Diffusion coefficient of an exclusion process whose hops depend on four neighbours

Each site of an infinite chain is empty (0) or holds a particle (1). Strings of adjacent sites change at these rates:
001000 ⇌ 000100: 1 both ways
001001 ⇌ 000101: 2 both ways
001010 ⇌ 000110: 1 both ways
001011 ⇌ 000111: 1 both ways
011000 ⇌ 010100: 1 both ways
011001 ⇌ 010101: 1 both ways
011010 ⇌ 010110: 1 both ways
011011 ⇌ 010111: 5 both ways
101000 ⇌ 100100: 2 both ways
101001 ⇌ 100101: 5 both ways
101010 ⇌ 100110: 1 both ways
101011 ⇌ 100111: 1 both ways
111000 ⇌ 110100: 1 both ways
111001 ⇌ 110101: 1 both ways
111010 ⇌ 110110: 5 both ways
111011 ⇌ 110111: 3 both ways
In equilibrium the sites are independent, and 0, 1 have probabilities 2/3, 1/3. Particles are conserved, so there is no gap: if nothing else is conserved, hydrodynamics predicts that a wave of small wave number k relaxes at the rate Dk². Bound the Green–Kubo coefficient D.

Bounds are rounded outwards (lower ones down, upper ones up). Percentages come from the printed bounds, and the one after “at least” is rounded down.

The density is 1/3, and the particle number's variance per site is χ = 2/9. By the Varadhan–Spohn formula, Dχ is the infimum of ΣPc(d + δG)². The sum is over the forward moves, of probability P, rate c and particle displacement d, and δG is the change in any weighted count G of local patterns. G = 0 gives Dχ ≤ (32/729) + (16/729)(2) + (16/729) + (8/729) + (16/729) + (8/729) + (8/729) + (4/729)(5) + (16/729)(2) + (8/729)(5) + (8/729) + (4/729) + (8/729) + (4/729) + (4/729)(5) + (2/729)(3) = 262/729, so D ≤ 131/81.

Upper bounds. Let N count a pattern, with * for any site. Scaling one count optimally removes b²/A, where b = ΣPc·d·δG and A = ΣPc·δG². For G = N(1*11) − N(11*1), the flux Pc splits by (d, δG) as (1, −1): 320/6561, (1, 0): 1310/6561, (1, 1): 656/6561, (1, 2): 8/729. The distinct gains from a pattern of up to 5 sites that contains no 0, alone or less its mirror image:
G | b | A | D ≤
N(1*11) | 80/2187 | 680/6561 | 1.560
N(1**11) | −32/6561 | 872/6561 | 1.617
N(1*111) | 128/6561 | 0.05690 | 1.588
N(1*11) − N(11*1) | 160/2187 | 1264/6561 | 1.493
N(1**11) − N(11**1) | −64/6561 | 0.1517 | 1.615
N(1*111) − N(111*1) | 256/6561 | 0.07885 | 1.531
Together, N(1*11) − N(11*1) and N(1*111) − N(111*1) have A = [[3792,1184], [1184,1552]]/19683 and b = (160/2187, 256/6561). The weights −A⁻¹b = (−0.296, −0.269) remove b·A⁻¹b, and give D ≤ 1.473.

Lower bounds. Take other reversible rates a, of either sign, on the same moves, such that forward minus backward rates in a window equal h(window less its last site) − h(window less its first). Then ΣPa·δG = 0 for every G, and Cauchy–Schwarz gives Dχ ≥ (ΣPad)²/Σ(Pa²/c).
With each rule padded to 6 sites, take a = 4 for 001000→000100, 5 for 001001→000101, 3 for 001010→000110, 5 for 001011→000111, 3 for 011000→010100, 4 for 011001→010101, 3 for 011010→010110, 5 for 011011→010111, 5 for 101000→100100, 6 for 101001→100101, 4 for 101010→100110, 6 for 101011→100111, 5 for 111000→110100, 6 for 111001→110101, 5 for 111010→110110, 7 for 111011→110111. Then h = 4[**1**] + [**1*1] − [**11*] + [**111] − [*1**1] + 2[*1*1*] − [*1*11] − [*11**] + [*111*] − [1**1*] + [1*1**] − [11*1*] + [111**], where brackets test a pattern. So Dχ ≥ (26/27)²/(35194/10935), and D ≥ 1.296.

Optimizing over all patterns, or all such rates, within a window:
sites | independent choices of a | D ≥ | D ≤ | seconds
2 | – | – | 1.618 | <0.01
3 | – | – | 1.618 | <0.01
4 | – | – | 1.493 | <0.01
5 | – | – | 1.471 | 0.01
6 | 4 | 1.297 | 1.450 | 0.05
7 | – | – | 1.446 | 0.2
8 | 10 | 1.394 | 1.445 | 0.8
10 | 32 | 1.428 | – | 2

So 1.428 ≤ D ≤ 1.445, a width of 1.2% of the upper bound. The uncorrelated estimate G = 0 is too high by at least 11%. With the same rates at other densities (a on 8 sites, G on 7):
density | bound from G = 0 | D ≥ | D ≤
1/19 | 1.101 | 1.095 | 1.098
1/7 | 1.261 | 1.222 | 1.233
3/5 | 2.258 | 1.744 | 1.897
9/11 | 2.792 | 2.426 | 2.593